Lehmann's bounds on two ¹A₁ levels of He₂H³⁺ (isosceles triangle with apex angle 150°, R = 1.25 bohr)

Two electrons move in the continuum around fixed nuclei: He(1) and He(2) are each a distance R from H, at an angle of 150°, where R = 1.25. In atomic units Ĥ = h₁ + h₂ + 1/r₁₂, with h = −∇²/2 − 2/r_He(1) − 1/r_H − 2/r_He(2). Energies omit the nuclear repulsion, 2·2/1.25 + 4/2.415 ≈ 4.856. The point group is C2v, with He(1) at (0, 1.21, −0.06), H at (0, 0, 0.26) and He(2) at (0, −1.21, −0.06). In the sector ¹A₁ (totally symmetric), the levels are E₀ ≤ E₁ ≤ …, with each multiplet counted once. Enclose the lowest few together.

Energy bounds are rounded outwards (lower ones and ρ down, upper ones up), and certified gaps are rounded up. The height above E₀ and its percentage come from the printed bounds.

The states of h below −0.95 are counted by the eigenvalues above 1 of its Birman–Schwinger kernel. Expanding that in 1518 Sturmians, with a bound on the rest, shows that eigenvalue number 15 is at most 0.976, so there are only 14: 7×a₁ + 3×b₂ + 3×b₁ + a₂. Gaussian orbitals |i⟩ approximate those, and 3×b₂ + 6×a₁ + 3×b₁ + a₂ more allow for correlation. Bounds on their residuals prove h ≥ Σ eᵢ|i⟩⟨i| − 0.95(1 − P), where P projects on all 27. These are the main ones used below, with their radius about the centre of charge, their mean inverse distance from each kind of centre (which shows where they sit) and their e:

orbital | √⟨r²⟩ | ⟨1/r_He(1)⟩ | ⟨1/r_H⟩ | e
1a₁ | 1.20 | 1.12 | 1.13 | −3.924
1b₂ | 1.41 | 1.30 | 0.80 | −3.504
2a₁ | 1.50 | 0.88 | 1.18 | −2.225
3a₁ | 1.8 | 0.63 | 0.69 | −1.913
4a₁ | 2.5 | 0.49 | 0.52 | −1.552
5a₁ | 2.8 | 0.39 | 0.43 | −1.141
6a₁ | 3.5 | 0.37 | 0.45 | −1.049

Without repulsion a configuration has its bare energy, the sum of its e. A state with an electron outside P is only known to lie above −3.924 − 0.95 = −4.874, a ceiling on every bound from these orbitals. Bazley's projection restores part of the repulsion: by Cauchy–Schwarz, 1/r₁₂ is at least the operator that is (Q r₁₂ Q)⁻¹ on a set Q of configurations and 0 elsewhere, so that replacement lowers every level.

Alone in Q, a configuration is lifted by 1/⟨r₁₂⟩, which is less than its true ⟨1/r₁₂⟩, while the others stay at their bare energies. The lowest few are:

sector | configuration | bare | ⟨r₁₂⟩ | bare + 1/⟨r₁₂⟩ | ⟨1/r₁₂⟩
¹A₁ | (1a₁)² | −3.924 − 3.924 = −7.848 | 1.527 | −7.19 | 0.898
¹A₁ | (1b₂)² | −3.504 − 3.504 = −7.008 | 1.746 | −6.44 | 0.909
¹A₁ | 1a₁ 2a₁ | −3.924 − 2.225 = −6.149 | 1.632 | −5.54 | 0.930
¹A₁ | 1a₁ 3a₁ | −3.924 − 1.913 = −5.837 | 1.898 | −5.31 | 0.698
¹A₁ | 1a₁ 4a₁ | −3.924 − 1.552 = −5.476 | 2.606 | −5.09 | 0.500
¹A₁ | 1a₁ 5a₁ | −3.924 − 1.141 = −5.065 | 2.863 | −4.72 | 0.412
¹A₁ | 1a₁ 6a₁ | −3.924 − 1.049 = −4.973 | 3.463 | −4.68 | 0.385

That projection supplies a ρ ≤ Eₙ. Take the lowest n Ritz functions ψ of K correlated Gaussians, with upper bounds λ and residuals r = (Ĥ − λ)ψ. If their matrix of (Ĥ − x)(Ĥ − ρ) has k negative eigenvalues, then at least k levels lie between x and ρ, so Eₙ₋ₖ > x. That is Lehmann's bound. Even with half its kinetic energy, h is certified to stay above −6.3. So with T the electrons' kinetic energy and any s > 0, Ĥ + c ≥ (T + s)/2 for c = 12.6 + s/2. Dividing the product by Ĥ + c gives a weighted bound, in which (ρ + c)μ takes the place of ‖r‖² when x is near λ, for a certified μ ≥ 2⟨r|(T + s)⁻¹|r⟩. For comparison, "one by one" estimates the gap from applying that to single functions from the top down, each taking as its ρ the better of the result for the level above and Bazley's bound on it.

¹A₁ has 13·14/2 (a₁⊗a₁) + 6·7/2 (b₂⊗b₂) + 6·7/2 (b₁⊗b₁) + 2·3/2 (a₂⊗a₂) = 136 configurations. With Q made from the lowest orbitals:

orbitals | size of Q | E₀ ≥ | E₁ ≥ | E₂ ≥
1 | 1 | −7.193 | −7.008 | −6.149
2 | 2 | −7.176 | −6.294 | −6.149
3 | 4 | −7.166 | −6.270 | −5.837
4 | 5 | −7.164 | −6.268 | −5.837
6 | 12 | −7.153 | −6.258 | −5.441
9 | 18 | −7.152 | −6.243 | −5.436
14 | 41 | −7.149 | −6.238 | −5.419
20 | 73 | −7.138 | −6.218 | −5.394
27 | 136 | −7.128 | −6.182 | −5.362

Take n = 2, ρ = −5.362, s = 2 and c = 13.6. In brackets is each Ritz value's gap to its weighted lower bound, with both rounded outwards:

K | λ₀ | λ₁ | seconds
8 | −7.076 (0.353) | −6.080 (0.937) | 0.2
16 | −7.103 (0.087) | −6.117 (0.244) | 0.4
32 | −7.109 (0.014) | −6.125 (0.043) | 1.1
64 | −7.1101 (0.0018) | −6.1271 (0.0053) | 3.7
128 | −7.11023 (0.00020) | −6.12733 (0.00059) | 12
256 | −7.110243 (0.000025) | −6.127352 (0.000078) | 40

At K = 256, the certified gaps compare with the estimates from the matrix's diagonal alone:

level | ‖r‖²/(ρ − λ) | unweighted gap | μ(ρ + c)/(ρ − λ) | weighted gap | one by one
E₀ | 0.0933/1.748243 ≈ 0.053 | 0.054 | 4.92×10⁻⁶·8.238/1.748243 ≈ 2.3×10⁻⁵ | 0.000025 | 3.7×10⁻⁵
E₁ | 0.107/0.765352 ≈ 0.14 | 0.14 | 7.22×10⁻⁶·8.238/0.765352 ≈ 7.8×10⁻⁵ | 0.000078 | 7.8×10⁻⁵

level | leading configurations (uncertified) | best enclosure | height above E₀
E₀ | (1a₁)² 87%, (1b₂)² 11% | [−7.110268, −7.110243] | —
E₁ | (1b₂)² 79%, (1a₁)² 10% | [−6.127430, −6.127352] | [0.982813, 0.982916] (±0.0052%)